Weighted clusters for the spin-1/2 Heisenberg model on an eight-coordinated cubic net, J = (1, 1)

Spins 1/2 sit on an infinite eight-coordinated cubic net. Its 3D cell has six sites (A1 to A6), and A4(−1,0,0) is A4 shifted by (−1,0,0) cells. Each cell's 24 bonds form two symmetry classes:
class 1, J₁ = 1: A1–A2, A1–A4(−1,0,0), A1–A5, A1–A6, A2–A3(0,−1,0), A2–A4(1,0,0), A2–A5, A3–A4(1,1,0), A3–A5(0,−1,0), A3–A6(0,−1,−2), A4–A6(1,0,0), A5–A6(0,0,−2) (making separate nets)
class 2, J₂ = 1: A1–A2(−1,0,0), A1–A4, A1–A5(0,0,1), A1–A6(0,0,−1), A2–A3, A2–A4, A2–A5(0,−1,0), A3–A4(0,0,−1), A3–A5, A3–A6(1,0,−1), A4–A6(0,−1,−1), A5–A6(0,0,−1) (making a connected net)
H = Σ J Sᵢ·Sⱼ counts each bond once, with ħ = 1. Bound the ground-state energy per site, e.

Bounds are rounded outwards (lower ones down, upper ones up), and a tiny safety margin can shift even round values. Unless stated otherwise, gaps and percentages come from the printed numbers.

Let c₁, c₂ be the means of ⟨S·S⟩ over each class. Then e = 2c₁ + 2c₂. Adding angular momenta shows c₁ + 2c₂ ≥ −3/4 on a triangle (A1, A2, A4) and 3c₁ ≥ −3/4 on a triangle (A1, A2, A5). Multiplying by 1 and 1/3 and summing gives e ≥ −1.0000.

Any state bounds e from above. These repeat a unit along the given cell vectors, perhaps with commuting or disjoint gates on top, so that interval arithmetic can evaluate them on the infinite lattice.
optimized unit | repeated by | e ≤
six unentangled spins | (1,0,0) (0,1,0) (0,0,1) | −0.5 + 10⁻⁶
six spins with 24 commuting gates exp(−iθSᶻSᶻ), one a bond, in local axes | (1,0,0) (0,1,0) (0,0,1) | −0.6284
one 16-site and one 2-site cluster | (1,1,2) (1,0,0) (0,1,−1) | −0.5744
one 16-site and one 2-site cluster joined by four 4-site and one 2-site gate | (1,1,2) (1,0,0) (0,1,−1) | −0.6132

For Anderson's cluster bound, spread one cell's total couplings, 12 for c₁ and 12 for c₂, over the matching terms in a cluster, to make an operator W. Averaged over its symmetry copies, ⟨W⟩ = 6e in the ground state, so e ≥ λ/6 for its lowest eigenvalue λ. The weights can be tuned, and other terms added with weights that cancel over equivalent places, since neither changes that average. These are six of 50 clusters tried with tuned weights, each the best trade-off of bound and simplicity in its size range, except V, picked as a weaker contrast:
I, a class-1 triangle with two of its 15 neighbours: A1, A2, A5, A3, A4
II, a class-2 square with four of its 16 neighbours: A1, A4, A3(0,0,1), A5(0,0,1), A2(0,0,1), A6(0,−1,−1), A5(0,−1,1), A2(0,1,1)
III, A1 with its eight neighbours and two further sites: A1, A4, A2(−1,0,0), A5(0,0,1), A6(0,0,−1), A3(−1,0,0), A3(0,0,1), A2, A5, A6, A4(−1,0,0)
IV, a class-1 triangle with nine of its 15 neighbours: A1, A2, A5, A6(0,0,−1), A3, A4, A1(1,0,0), A5(0,−1,0), A3(0,−1,0), A4(1,0,0), A1(0,0,−1), A5(0,0,1)
V, a class-2 square with eight of its 16 neighbours: A1, A4, A3(0,0,1), A5(0,0,1), A2, A6, A2(−1,0,0), A2(0,0,1), A6(1,0,0), A6(0,0,−1), A2(0,1,1), A6(0,−1,−1)
VI, a class-1 triangle with eleven of its 15 neighbours: A1, A2, A5, A6(0,0,−1), A3, A4, A1(1,0,0), A5(0,−1,0), A3(0,−1,0), A4(1,0,0), A1(0,0,−1), A5(0,0,1), A6, A6(0,0,−2)

The table has certified lower bounds on e, with the number of free weights in brackets. The gap is from a row's best bound to the best trial state's energy, relative to that energy's magnitude, 0.6284.
cluster | sites | bonds by class | equal weights | tuned weights | added pair terms | added four-site terms | gap | seconds
I | 5 | 3+4 | −1.1036 | −1.0001 (2) | none free | −1.0001 (3) | 59% | <0.1
II | 8 | 5+8 | −1.1998 | −0.8531 (11) | −0.8486 (18) | −0.8331 (69) | 33% | 0.5
III | 11 | 8+12 | −1.0584 | −0.7828 (4) | −0.7812 (7) | −0.7719 (26) | 23% | 0.8
IV | 12 | 10+12 | −1.0047 | −0.7763 (10) | −0.7676 (21) | not run | 22% | 1
V | 12 | 8+12 | −1.1374 | −1.0551 (1) | −1.0526 (2) | −1.0516 (5) | 67% | 0.6
VI | 14 | 12+14 | −1.0198 | −0.7745 (12) | −0.7635 (29) | not run | 21% | 9
On VI, tuned weights close 63% of the gap from −1.0198 and added pair terms 2.8%. The 11 sites of III beat the 12 of V by 0.2797.

Number the sites of VI from 1 to 14. Each row's terms share its weight evenly.
for | terms | equal weight | mean in a ground state of that W | tuned weight
c₁ | 1–2, 2–3 | 2 | −0.314 | 4.63
c₁ | 1–3 | 1 | −0.0001 | 1.04
c₁ | 1–13, 3–14 | 2 | −0.329 | 0.38
c₁ | 2–9, 2–10 | 2 | −0.051 | 3.82
c₁ | 4–11, 4–12 | 2 | −0.403 | 0.35
c₁ | 5–8, 6–7 | 2 | −0.559 | 1.19
c₁ | 9–10 | 1 | −0.579 | 0.59
c₂ | 1–4, 3–4 | 12/7 | −0.219 | 0.75
c₂ | 1–6, 3–5 | 12/7 | −0.337 | 1.54
c₂ | 1–12, 3–11 | 12/7 | 0.144 | 0.73
c₂ | 2–5, 2–6 | 12/7 | 0.065 | 3.97
c₂ | 2–7, 2–8 | 12/7 | −0.167 | 3.74
c₂ | 7–10, 8–9 | 12/7 | −0.267 | 1.08
c₂ | 11–14, 12–13 | 12/7 | −0.519 | 0.19
Equal weights let c₂ be −0.519 on 11–14 but 0.144 on the equivalent 1–12. Tuning gives these two terms the weights 0.095 and 0.37, and both means become −0.191 in a mixture of the tuned W's lowest states. For total Sᶻ = 0, 1, 2, 3, 4, W's lowest levels are −4.6484, −4.6451, −4.5966, −4.4892, −4.3304, and no other sector goes below the least of them. With these rounded weights, interval Cholesky factorization proves W ≥ −4.6485, so e ≥ −0.7748. The table's −0.7745 comes from a separate certificate, with the weights tuned to seven decimals.

That optimum still tells apart operators that the lattice makes equivalent. Added terms equalize the sets (a), (b) and (c) in turn, each the best of up to four tried, using six of the 17 further free weights.
set | added terms | mean just before its turn | weight
(a) | S·S on 1–8, 3–7 | −0.047 | 0.15
(a) | S·S on 2–11, 2–12 | −0.035 | 0.26
(a) | S·S on 5–10, 6–9 | −0.078 | −0.15
(a) | S·S on 5–14, 6–13 | −0.135 | −0.26
(b) | S·S on 4–5, 4–6 | −0.145 | −0.29
(b) | S·S on 5–6 | −0.068 | 0.17
(b) | S·S on 7–8 | −0.079 | 0.12
(c) | S·S on 5–7, 6–8 | 0.197 | 0.44
(c) | S·S on 5–11, 6–12 | 0.165 | −0.44
The 14 earlier weights are now 4.69, 0.97, 0.27, 3.97, 0.22, 1.19, 0.69, 0.53, 1.29, 0.8, 4.26, 3.88, 0.97, 0.27. With this rounding, W ≥ −4.6168, so e ≥ −0.7695, a gain of 0.0053. With unrounded weights, the three steps bring 50%, 28% and 22% of the gain. The table's −0.7635 comes from a separate certificate, with all 29 free weights tuned to seven decimals.

The best lower bound is the table's entry for VI with added pair terms, whose certificate isn't printed. So −0.7635 ≤ e ≤ −0.6284, which is 0.1284 to 0.2635 below the unentangled state's −0.5. Diagonalizing 18 sites with periods (1,1,−1) (1,0,1) (0,1,1) gives an uncertified −0.7163.
uncertified mean | optimum of cluster VI | best trial state | difference × coefficient in e
c₁ | −0.1951 | −0.1571 | 0.0760
c₂ | −0.1866 | −0.1571 | 0.0590
The last column adds up to 0.1350, which differs from cluster VI's gap of 0.1351 owing to rounding.

Retuning cluster IV, without added terms, at other values of J₂ gives these bounds, beside its uncertified means:
J₂ | e ≥ | c₁ | c₂
0.25 | −0.5308 | −0.24 | −0.10
0.5 | −0.5973 | −0.22 | −0.16
0.75 | −0.6833 | −0.21 | −0.18
1.25 | −0.8749 | −0.18 | −0.20
1.5 | −0.9795 | −0.17 | −0.22
2 | −1.2195 | −0.07 | −0.27
Used as a trial state at another J₂, the original ground state has energy e + (2c₂)(J₂ − 1), which can't be below that row's bound. Since e ≤ −0.6284, J₂ = 2 gives c₂ ≥ (−1.2195 + 0.6284)/2 ≥ −0.296 and J₂ = 0.25 gives c₂ ≤ (−0.5308 + 0.6284)/(−1.5) ≤ −0.065.